Is there a gap in a four-state chain with the moves 02 ↔ 10, 13 ↔ 23, 21 ↔ 22 and 31 ↔ 32?

Each site of an infinite chain has the states |0⟩, |1⟩, |2⟩, |3⟩, and H = Σhᵢ, where hᵢ acts on 2 consecutive sites as 3P₁ + 3P₂ + 2P₃ + 2P₄ + P₅, with orthogonal projectors on
P₁: 2|02⟩ − |10⟩
P₂: |13⟩ − 2|23⟩
P₃: |21⟩ − 2|22⟩
P₄: |31⟩ − |32⟩
P₅: the span of |03⟩, |20⟩, |33⟩
Bound Δ, the infimum of the positive spectrum over all finite defects and domain walls between zero-energy states.

All bounds are rounded outwards (lower ones down, upper ones up).

The moves conserve the counts N(1) + N(2) and N(3). Up to period 3, the repeating patterns on which no term acts are 0 and 1.

Upper bounds. H maps a finite defect in such patterns only to other shapes and positions of it, and any positive level among these is at least Δ. A search of hundreds of defects for low levels gave these examples:
- …000 1 000… and …000 2 000… form a closed class, which stays in place. On it 5H = [[3,−6], [−6,17]]. Here the lowest level is (10 − √85)/5 ≤ 0.1561.
- …111 313 000…, …111 323 000…, …111 2313 000… and …111 2323 000… form a closed class, which stays in place. On it 5H = [[11,−11,−6,0], [−11,20,0,−6], [−6,0,20,−11], [0,−6,−11,29]]. Here the lowest level is (25 − √565)/10 ≤ 0.1231.
- …000 211113 000… belongs to a closed class of 47 shapes, which stays in place. Here the lowest level is at most 0.007192.

On 3 sites, h₁+h₂ splits the strings on which it acts into connected classes. Those with the lowest nonzero levels are:
013 023 103: [[3,−6,0], [−6,24,−6], [0,−6,8]]/5, characteristic polynomial 25x³ − 175x² + 216x − 36, eigenvalues 0.197, 1.33, 5.47
020 100: [[17,−6], [−6,3]]/5, characteristic polynomial 5x² − 20x + 3, eigenvalues (10 − √85)/5, (10 + √85)/5
021 022 101 102 110: [[14,−4,−6,0,0], [−4,20,0,−6,0], [−6,0,3,0,0], [0,−6,0,15,−6], [0,0,0,−6,3]]/5, characteristic polynomial x(625x⁴ − 6875x³ + 24225x² − 28125x + 2214), eigenvalues 0, 0.0848, 2.41, 3.38, 5.12
202 210 220: [[17,−6,0], [−6,5,−4], [0,−4,13]]/5, characteristic polynomial 25x³ − 175x² + 319x − 73, eigenvalues 0.266, 2.76, 3.97
211 212 221 222: [[2,0,−4,0], [0,2,0,−4], [−4,0,10,−4], [0,−4,−4,16]]/5, characteristic polynomial x(x − 2)(5x² − 20x + 4), eigenvalues 0, (10 − 4√5)/5, 2, (10 + 4√5)/5
302 310 320: [[12,−6,0], [−6,8,−5], [0,−5,10]]/5, characteristic polynomial 5x³ − 30x² + 47x − 12, eigenvalues 0.316, 2.16, 3.53
313 323: [[8,−11], [−11,17]]/5, characteristic polynomial 5x² − 25x + 3, eigenvalues (25 − √565)/10, (25 + √565)/10

Lower bounds. Let εₘ be the least nonzero level of m consecutive terms with open ends. Terms more than 1 apart commute, so their products are ≥ 0, and ‖h‖ ≤ 3. Squaring the block and adding its translates, as Knabe did, then gives Δ ≥ (mεₘ − 3)/(m − 1), which no length below makes positive. A semidefinite program also looks for a γ for which H² − γH splits into positive m-term pieces and positive distant products, so Δ ≥ γ.
m | largest matrix | εₘ ≥ | in the class of | unknowns in the program | γ | seconds
2 | 5 | 0.0847 | 021 | 7 | fails (≈ −1.6) | 0.04
3 | 11 | 0.0478 | 0211 | 76 | fails (≈ −0.23) | 0.1
4 | 28 | 0.0243 | 02111 | 588 | fails (≈ −0.089) | 0.5
5 | 73 | 0.0133 | 211111 | 4375 | fails (≈ −0.037) | 19
6 | 193 | 0.00719 | 0211113 | – | not run | 2

So Δ ≤ 0.007192, and none of these lower bounds is positive.